Temple's bound by hand for the lowest Pᵉ level of (p̄, μ⁻, ⁷Li)

Particle 1 is an antiproton of mass 8.88, 2 is a muon of mass 1, and 3 is a ⁷Li nucleus of mass 61.84, idealized as nonrelativistic point charges in continuous space. With ħ, e and the muon's mass set to 1,
H = p₁²/17.76 + p₂²/2 + p₃²/123.68 − 3/r₁ − 3/r₂ + 1/r₁₂,
where r₁ and r₂ are measured from particle 3 and p₃ = −p₁ − p₂.
The Pᵉ sector has L = 1 and even parity. It has no s orbitals, so its continuum starts at E∞ = −8.73559954…, the 2p energy of (p̄, ⁷Li), whose reduced mass is about 7.765. Enclose its lowest level E₁ with a single exponential, relative to the binding energy B = E∞ − E₁.

Bounds are rounded outwards (lower ones down, upper ones up). Gaps and the final percentages come from the printed numbers.

Removing the recoil. Particle 3's kinetic energy and a share of particle 1's attraction form a hydrogenic problem, with no s wave in this sector, so p₃²/123.68 − 0.377/r₁ ≥ −61.84 × 0.377²/8. That leaves an atom with a fixed centre:
H ≥ H′ = p₁²/17.76 + p₂²/2 − 2.623/r₁ − 3/r₂ + 1/r₁₂ − 1.098657…

The next level. Removing the positive term 1/r₁₂ lowers the first levels to −9.86060… (2p2p), −9.23560… (2p3p), −9.01685… (2p4p) and −8.91560… (2p5p). On 2p2p, 2p3p and 2p4p, r₁₂ has the matrix D ≈ [1.683, −0.5858, −0.2445; −0.5858, 4.174, −1.252; −0.2445, −1.252, 7.671], and by Cauchy–Schwarz 1/r₁₂ is at least the operator that is D⁻¹ on them and 0 elsewhere (Bazley's projection). Adding D⁻¹ to their energies gives [−9.22632, 0.09998, 0.03653; 0.09998, −8.96793, 0.04687; 0.03653, 0.04687, −8.87767], with eigenvalues −9.2615, −8.9681 and −8.8423. 2p5p and the higher states stay put, so, rounding down, E₂ ≥ −8.969. With no level in between, (H − E₁)(H + 8.969) ≥ 0, which is Temple's E₁ ≥ ⟨H⟩ − σ²/(−8.969 − ⟨H⟩) for a state with ⟨H⟩ < −8.969 and variance σ².

An uncorrelated function. Take φ = A exp(−11.6r₁ − r₂), with wⱼ = xⱼ + iyⱼ, A = w₁z₂ − z₁w₂ and θᵢ the angle at particle i:
Hφ/φ ≈ −9.17263 − 0.012226/r₁ − 748/(773r₂) + 1/r₁₂ − (145/773) cos θ₃.
Here ⟨1/r₁⟩ = 5.8, ⟨1/r₂⟩ = 0.5, ⟨1/r₁₂⟩ ≈ 0.49641 and ⟨cos θ₃⟩ = 0, so ⟨H⟩ ≈ −9.17263 − 0.07091 − 0.48383 + 0.49641 = −9.23096, which rounds up to −9.2309. Also ⟨1/r₁₂²⟩ ≈ 0.32655, ⟨1/r₁²⟩ = 3364/75, ⟨1/(r₁r₁₂)⟩ ≈ 2.8860, ⟨1/r₂²⟩ = 1/3, ⟨1/(r₂r₁₂)⟩ ≈ 0.32748, ⟨cos² θ₃⟩ = 0.2 and ⟨cos θ₃/r₁₂⟩ ≈ 0.013669. The covariances of 1/r₁, 1/r₂, 1/r₁₂ and cos θ₃ are
[11.21, 0, 0.006822, 0; 0, 0.08333, 0.07928, 0; 0.006822, 0.07928, 0.08013, 0.01367; 0, 0, 0.01367, 0.2000].
Weighted by the coefficients in Hφ/φ, the diagonal gives 0.00168 + 0.07803 + 0.08013 + 0.00704 and the cross terms −0.15873, so σ² ≈ 0.00815. Subtracting 0.00815/0.2619 gives −9.2621 ≤ E₁ ≤ −9.2309.

A correlated function. Take φ = A exp(−11.6r₁ − 0.9r₂ − 0.05r₁₂):
Hφ/φ ≈ −9.07749 − 0.012226/r₁ − 1.1709/r₂ + 1.1113/r₁₂ − (29/444) cos θ₁ − 0.045 cos θ₂ − 0.16882 cos θ₃.
Here ⟨1/r₁⟩ ≈ 5.8019, ⟨1/r₂⟩ ≈ 0.47484, ⟨1/r₁₂⟩ ≈ 0.47208, ⟨cos θ₁⟩ ≈ 0.077082, ⟨cos θ₂⟩ ≈ 0.99350 and ⟨cos θ₃⟩ ≈ 0.0042823, so ⟨H⟩ ≈ −9.07749 − 0.07093 − 0.55599 + 0.52462 − 0.00503 − 0.04471 − 0.00072 = −9.23025, which rounds up to −9.2302. The covariances of 1/r₁, 1/r₂, 1/r₁₂, cos θ₁, cos θ₂ and cos θ₃ are
[11.22, 3.097e-4, 0.005575, −0.08880, 0.01239, −0.004934; 3.097e-4, 0.07507, 0.07186, 0.01239, −0.002695, −1.161e-5; 0.005575, 0.07186, 0.07271, −2.035e-4, −0.002623, 0.01239; −0.08880, 0.01239, −2.035e-4, 0.1992, −4.522e-4, −0.1973; 0.01239, −0.002695, −0.002623, −4.522e-4, 2.624e-4, −4.646e-4; −0.004934, −1.161e-5, 0.01239, −0.1973, −4.646e-4, 0.2001].
Weighted by the coefficients in Hφ/φ, the diagonal gives 0.00168 + 0.10292 + 0.08980 + 0.00085 + 0.0000005 + 0.00570 and the cross terms −0.19441, so σ² ≈ 0.00654. Subtracting 0.00654/0.2612 gives −9.2553 ≤ E₁ ≤ −9.2302.

For scale, a separate calculation with 111 Hylleraas terms gives −9.23168883 ≤ E₁ ≤ −9.23168803, whose upper end gives B ≈ 0.496. These are several choices of exp(−αr₁ − βr₂ + γr₁₂), some tuned on a coarse grid:
choice | α, β, γ | E₁ ≤ | σ² | E₁ ≥ | gap/B
hydrogenic | 11.6474…, 1.4761…, 0 | −9.1157 | 0.1677 | −10.26 | 2.3
tuned for ⟨H⟩ at γ = 0 | 11.6, 1, 0 | −9.2309 | 0.00815 | −9.2621 | 0.063
tuned for Temple at γ = 0 | 11.6, 1, 0 | −9.2309 | 0.00815 | −9.2621 | 0.063
tuned for ⟨H⟩ | 11.6, 0.9, −0.1 | −9.23118 | 0.00727 | −9.2590 | 0.056
tuned for Temple | 11.6, 0.9, −0.05 | −9.2302 | 0.00654 | −9.2553 | 0.051
exact cusps | 11.6474…, 1.4761…, 0.4493… | −9.2118 | 0.1477 | −9.821 | 1.2

One more term, ψ = (1 + t f) A exp(−11.6r₁ − 0.9r₂ − 0.05r₁₂), with t chosen for the lower bound:
f | t | E₁ ≤ | σ² | E₁ ≥ | gap/B
r₁₂² | −0.0052 | −9.23105 | 0.00592 | −9.2537 | 0.046
r₁r₂ cos θ₃ | 0.012 | −9.2303 | 0.00596 | −9.2532 | 0.046
(r₁ − r₂)² | 0.0091 | −9.2275 | 0.00558 | −9.2491 | 0.044
r₁r₂ | −0.014 | −9.23049 | 0.00524 | −9.2506 | 0.041
r₁ | −0.043 | −9.23037 | 0.00512 | −9.2500 | 0.040
r₂² | 0.02 | −9.2214 | 0.00817 | −9.2538 | 0.065
The table leaves out f = r₁₂, r₂ and (r₁₂ − r₂), each of which removes under 3% of the lower bound's error. For f = (r₁ − r₂)², in Lehmann's form, E₁ ≥ −8.969 + ‖(H + 8.969)ψ‖²/⟨ψ|H + 8.969|ψ⟩ ≈ −8.969 − (0.07480 + 0.6520t + 22.23t²)/(0.2613 + 3.602t + 9.115t²), which at t = 0.0091 is at least −9.2491.

Measured from −9.23168803, that function's upper bound is 0.84% of B higher and its lower bound 3.5% lower, against 130% without repulsion. Bazley's small matrix itself gives E₁ ≥ −9.262, which is 6.1% lower.